Weighted Anderson clusters for the spin-3/2 Heisenberg chain with biquadratic and bicubic exchange

Each site n ∈ ℤ has a spin Sₙ of length 3/2 (ħ = 1), and

H = Σₙ [Sₙ·Sₙ₊₁ + 0.2 (Sₙ·Sₙ₊₁)² − 0.05 (Sₙ·Sₙ₊₁)³].

Bound the ground-state energy per site, e, by sharing each coupling among its copies in a finite cluster, equally and then optimally.

Gaps come from the printed, rounded bounds.

If the translates of K add up to H, then e is at least K's lowest level. All bounds are verified and rounded outwards. On S₁S₂, equal shares give

K = S₁·S₂ + (1/5) (S₁·S₂)² − (1/20) (S₁·S₂)³.

The sectors of K begin at 435/256 ≈ 1.699 for total spin 0 (1 multiplet), −253/1280 ≈ −0.198 for 1 (1), −789/1280 ≈ −0.616 for 2 (1) and 3447/1280 ≈ 2.693 for 3 (1). So e ≥ −789/1280.

On S₁…S₄, equal shares give

K = (1/3) (S₁·S₂ + S₂·S₃ + S₃·S₄) + (1/15) [(S₁·S₂)² + (S₂·S₃)² + (S₃·S₄)²] − (1/60) [(S₁·S₂)³ + (S₂·S₃)³ + (S₃·S₄)³].

The lowest sectors of K begin at −0.360 for total spin 0 (4 multiplets), −0.420 for 1 (9), −0.4712 for 2 (11) and −0.390 for 3 (10). So e ≥ −0.472.

The lowest multiplet has ⟨S₁·S₂⟩ = −1.11, ⟨S₂·S₃⟩ = −1.85 and ⟨S₃·S₄⟩ = −1.11; ⟨(S₁·S₂)²⟩ = 1.86, ⟨(S₂·S₃)²⟩ = 4.56 and ⟨(S₃·S₄)²⟩ = 1.86; ⟨(S₁·S₂)³⟩ = −4.17, ⟨(S₂·S₃)³⟩ = −11.86 and ⟨(S₃·S₄)³⟩ = −4.17. To first order, moving part of a positive coupling to a copy with a higher mean, or of a negative coupling to a copy with a lower mean, raises the level, though the joint optimum need not follow this for every copy. Optimizing and rounding gives

K = 0.347 S₁·S₂ + 0.306 S₂·S₃ + 0.347 S₃·S₄ + 0.069 (S₁·S₂)² + 0.062 (S₂·S₃)² + 0.069 (S₃·S₄)² − 0.014 (S₁·S₂)³ − 0.022 (S₂·S₃)³ − 0.014 (S₃·S₄)³.

The lowest sectors of K begin at −0.344 for total spin 0, −0.4373 for 1, −0.433 for 2 and −0.367 for 3. So e ≥ −0.438. This cluster's −0.435 in the table below uses the shares before rounding.

Matrix-product states of bond dimension χ give e ≤ −0.306 (χ = 2), −0.346 (χ = 4), −0.369 (χ = 8), −0.379 (χ = 16), −0.382 (χ = 32) and −0.383 (χ = 48). The table has each cluster's lower bound with equal shares, that level's total spin, and the bound with optimized shares. A gap is the distance to −0.383 as a fraction of that bound's depth below the infinite-temperature energy of 135/128.

cluster | states | equal shares | total spin | gap | optimized | gap | time
S₁S₂ | 16 | −789/1280 | 2 | 16% | −789/1280 | 16% | 0.02 s
S₁S₂S₃ | 64 | −0.512 | ½ | 9.0% | −0.512 | 9.0% | 0.02 s
S₁…S₄ | 256 | −0.472 | 2 | 6.2% | −0.435 | 3.6% | 0.1 s
S₁…S₅ | 1024 | −0.435 | 3/2 | 3.6% | −0.423 | 2.8% | 0.4 s
S₁…S₆ | 4096 | −0.445 | 0 | 4.3% | −0.423 | 2.8% | 4 s
S₁…S₇ | 16384 | −0.419 | 3/2 | 2.5% | −0.408 | 1.7% | 6 s

So −0.408 ≤ e ≤ −0.383. The lower bound comes from the row S₁…S₇, by a separate certificate that is not printed. On S₁…S₆ optimizing gains 0.022. With the rest kept equal, reweighting Sₙ·Sₙ₊₁ alone recovers 84% of the unrounded gain; (Sₙ·Sₙ₊₁)² alone, 93%; (Sₙ·Sₙ₊₁)³ alone, 88% (separate gains need not add up).

On S₁…S₇, the rounded shares below, listed from left to right, prove e ≥ −0.410. This cluster's −0.408 in the table above uses the shares before rounding. At the optimum, some state of the lowest level gives all copies of a term one mean. The means are uncertified.

term | copies' means at equal shares | new shares | common mean at the optimum | trial state
Sₙ·Sₙ₊₁ | −1.28, −1.63, −1.54, −1.54, −1.63, −1.28 | 0.104, 0.178, 0.218, 0.218, 0.177, 0.105 | −1.556 | −1.539
(Sₙ·Sₙ₊₁)² | 2.47, 3.81, 3.49, 3.49, 3.81, 2.47 | 0.013, 0.031, 0.056, 0.056, 0.031, 0.013 | 3.507 | 3.518
(Sₙ·Sₙ₊₁)³ | −5.98, −9.86, −8.87, −8.87, −9.86, −5.98 | −0.006, −0.011, −0.008, −0.008, −0.01, −0.007 | −8.941 | −9.047

Periodic rings have the uncertified energies per site −0.4225 for 6 sites (below [−0.408, −0.383]), −0.3771 for 7 (above) and −0.3710 for 8 (above).

With coupling J on (Sₙ·Sₙ₊₁)³, the cluster S₁…S₄ has these rounded best shares. The upper bounds use χ ≤ 16.

J | equal-share bound | shares of Sₙ·Sₙ₊₁ | (Sₙ·Sₙ₊₁)² | (Sₙ·Sₙ₊₁)³ | e ≥ | e ≤
−0.025 | −0.684 | 0.345, 0.31, 0.345 | 0.118, −0.036, 0.118 | 0.007, −0.039, 0.007 | −0.674 | −0.629
−0.075 | −0.323 | 0.324, 0.352, 0.324 | 0.057, 0.087, 0.056 | −0.022, −0.031, −0.022 | −0.267 | −0.175
−0.1 | −0.214 | 0.285, 0.43, 0.285 | 0.045, 0.11, 0.045 | −0.03, −0.04, −0.03 | −0.145 | −0.024
−0.15 | −0.117 | 0.25, 0.5, 0.25 | 0.05, 0.1, 0.05 | −0.0375, −0.075, −0.0375 | −0.046 | 0.091